Bounds on the charge dispersion of a superconducting island with Josephson energy −5 cos φ + 6 cos 2φ + 0.2 cos 6φ

A superconducting island has H = 4(n − g)² + V in units of its charging energy e²/2C, with V = −5 cos φ + 6 cos 2φ + 0.2 cos 6φ. The phase φ has period 2π, and n = −i d/dφ counts Cooper pairs, with no cut-off. The offset charge is g. V has local minima of −6.61 at φ ≈ ±1.40; a local maximum of 1.20 at φ = 0; a local maximum of 11.2 at φ = π. Bound the charge dispersion, Δ, which is the ground energy at g = ½ minus that at g = 0.

Bounds, including derived ones, are rounded outwards (lower ones down, upper ones up). The relative width of Δ's interval comes from the printed numbers.

Gauging g away makes ψ periodic at g = 0 and antiperiodic at g = ½. Let E₀ be the lowest periodic level, and E₊ and E₋ the lowest even and odd antiperiodic ones, so that Δ = min(E₊, E₋) − E₀. In z = cos φ, V = 6.4z⁶ − 9.6z⁴ + 15.6z² − 5z − 6.2. Each of these states has the sign of a known function G, so μₜ = ∫zᵗ Gψ dφ are moments of a positive measure (Handy and Bessis). Write (H − E)Gh = GR, with primes for d/dz. Then ∫GRψ = 0 for h = zᵗ is their recursion, and their Hankel minors are nonnegative.
For E₀, with G = 1 and μ₀ = 1:
  R = (4z² − 4)h″ + 4zh′ + (6.4z⁶ − 9.6z⁴ + 15.6z² − 5z − 6.2 − E)h
  6.4μₜ₊₆ − 9.6μₜ₊₄ + 15.6μₜ₊₂ − 5μₜ₊₁ + [0.2(20t² − 31) − E]μₜ − 4t(t − 1)μₜ₋₂ = 0
  μ₆ = (31 + 5E + 25μ₁ − 78μ₂ + 48μ₄)/32
  μ₇ = (11μ₁ + 5Eμ₁ + 25μ₂ − 78μ₃ + 48μ₅)/32
  μ₈ = (173 + 15E + 75μ₁ − 332μ₂ + 10Eμ₂ + 50μ₃ − 12μ₄)/64
  μ₄μ₆ − μ₅² = (31μ₄ + 5Eμ₄ + 25μ₁μ₄ − 78μ₂μ₄ + 48μ₄² − 32μ₅²)/32 ≥ 0
For E₊, with G = cos(φ/2) and μ₀ = 1:
  R = (4z² − 4)h″ + (8z − 4)h′ + (6.4z⁶ − 9.6z⁴ + 15.6z² − 5z − 5.2 − E)h
  6.4μₜ₊₆ − 9.6μₜ₊₄ + 15.6μₜ₊₂ − 5μₜ₊₁ + [0.4(10t² + 10t − 13) − E]μₜ − 4tμₜ₋₁ − 4t(t − 1)μₜ₋₂ = 0
  μ₆ = (26 + 5E + 25μ₁ − 78μ₂ + 48μ₄)/32
  μ₇ = (20 − 14μ₁ + 5Eμ₁ + 25μ₂ − 78μ₃ + 48μ₅)/32
  μ₈ = (158 + 15E + 155μ₁ − 422μ₂ + 10Eμ₂ + 50μ₃ − 12μ₄)/64
  μ₄μ₆ − μ₅² = (26μ₄ + 5Eμ₄ + 25μ₁μ₄ − 78μ₂μ₄ + 48μ₄² − 32μ₅²)/32 ≥ 0
For E₋, with G = sin(φ/2) and μ₀ = 1:
  R = (4z² − 4)h″ + (8z + 4)h′ + (6.4z⁶ − 9.6z⁴ + 15.6z² − 5z − 5.2 − E)h
  6.4μₜ₊₆ − 9.6μₜ₊₄ + 15.6μₜ₊₂ − 5μₜ₊₁ + [0.4(10t² + 10t − 13) − E]μₜ + 4tμₜ₋₁ − 4t(t − 1)μₜ₋₂ = 0
  μ₆ = (26 + 5E + 25μ₁ − 78μ₂ + 48μ₄)/32
  μ₇ = (−20 − 14μ₁ + 5Eμ₁ + 25μ₂ − 78μ₃ + 48μ₅)/32
  μ₈ = (158 + 15E − 5μ₁ − 422μ₂ + 10Eμ₂ + 50μ₃ − 12μ₄)/64
  μ₄μ₆ − μ₅² = (26μ₄ + 5Eμ₄ + 25μ₁μ₄ − 78μ₂μ₄ + 48μ₄² − 32μ₅²)/32 ≥ 0

An h with R > 0 contradicts this, and so excludes E. For G = 1 and E = −2.11,
  h = −z⁶ + 0.4z⁵ + 3z⁴ − 4.3z³ − 11.4z² + 11.25z + 22
  h′ = −6z⁵ + 2z⁴ + 12z³ − 12.9z² − 22.8z + 11.25
  h″ = −30z⁴ + 8z³ + 36z² − 25.8z − 22.8
  R = −6.4z¹² + 2.56z¹¹ + 28.8z¹⁰ − 31.36z⁹ − 117.36z⁸ + 124.52z⁷ + 155.13z⁶ − 151.716z⁵ − 67.81z⁴ + 63.287z³ + 7.176z² − 7.8125z + 1.22
R is positive for −1 < z < 1, with minimum 0.077 at z ≈ −0.597. As h > 0 too, the local energy E + R/h exceeds E, and E₀ > −2.11 (Barta).
For G = 1 and E = −2,
  h = z⁶ − 0.4z⁵ − 3z⁴ + 4.5z³ + 11.6z² − 12z − 22.4
  h′ = 6z⁵ − 2z⁴ − 12z³ + 13.5z² + 23.2z − 12
  h″ = 30z⁴ − 8z³ − 36z² + 27z + 23.2
  R = 6.4z¹² − 2.56z¹¹ − 28.8z¹⁰ + 32.64z⁹ + 118.64z⁸ − 131.24z⁷ − 159.72z⁶ + 162.08z⁵ + 74.1z⁴ − 70.1z³ − 8.56z² + 6.4z + 1.28
R is positive for −1 < z < 1, with minimum 0.12 at z ≈ 0.579. Here h < 0, so the local energy E + R/h is below E, and E₀ < −2.
For G = cos(φ/2) and E = −1.92,
  h = −z⁶ − 0.1z⁵ + 3.3z⁴ − z³ − 13.5z² + 2.74z + 29.54
  h′ = −6z⁵ − 0.5z⁴ + 13.2z³ − 3z² − 27z + 2.74
  h″ = −30z⁴ − 2z³ + 39.6z² − 6z − 27
  R = −6.4z¹² − 0.64z¹¹ + 30.72z¹⁰ − 5.44z⁹ − 133.68z⁸ + 30.576z⁷ + 205.916z⁶ − 46.076z⁵ − 114.008z⁴ + 20.724z³ + 21.004z² − 2.7672z + 0.1488
R is positive for −1 < z < 1, with minimum 0.048 at z ≈ 0.730. Also h > 0, so E₊ > −1.92.
For G = cos(φ/2) and E = −1.86,
  h = z⁶ − 3z⁴ + 0.9z³ + 12z² − 2.5z − 25.97
  h′ = 6z⁵ − 12z³ + 2.7z² + 24z − 2.5
  h″ = 30z⁴ − 36z² + 5.4z + 24
  R = 6.4z¹² − 28.8z¹⁰ + 5.76z⁹ + 121.2z⁸ − 29.64z⁷ − 163.548z⁶ + 29.04z⁵ + 82.032z⁴ − 10.806z³ − 11.512z² + 0.6z + 0.7398
R is positive for −1 < z < 1, with minimum 0.099 at z ≈ 0.915. Here h < 0, so the local energy E + R/h is below E, and E₊ < −1.86.
Together these prove 0.08 < E₊ − E₀ < 0.25. The table has the best bounds found as more moments are used, each with an exactly checked h. Diagonalization guides the search for E.

moments up to | E₀ | E₊ | E₋ | Δ | seconds
z⁶ | [−6.7, 11.3] | [−5.7, 12.3] | [−5.7, 12.3] | ≤ 19 | 0.2
z⁸ | [−3.1, 0.5] | [−2.4, −1.52] | [−1.9, 3.4] | ≤ 1.58 | 0.1
z¹⁰ | [−2.27, −1.84] | [−2.10, −1.69] | [−0.30, 0.27] | ≤ 0.58 | 0.2
z¹² | [−2.096, −2.020] | [−1.916, −1.871] | [−0.09, 0.06] | [0.104, 0.225] | 0.2
z¹⁶ | [−2.05829, −2.05796] | [−1.89349, −1.89321] | [−0.02189, −0.02138] | [0.16447, 0.16508] | 0.3
z²⁰ | [−2.0581233, −2.0581201] | [−1.89334806, −1.89334772] | [−0.0216413, −0.0216382] | [0.16477204, 0.16477558] | 0.5

The last interval for Δ has a width of 2.1×10⁻⁵ times its midpoint. At g = ½ the ground state is even about φ = 0 in this gauge, and the first excitation energy lies in [1.87170642, 1.87170986].

The same method gives Δ as the capacitance is scaled, with V and the unit of energy kept.

factor | Δ
0.5 | [0.70224, 0.70253]
1 | [0.16477204, 0.16477558]
2 | [0.025158, 0.025173]
3 | [0.00605910, 0.00605925]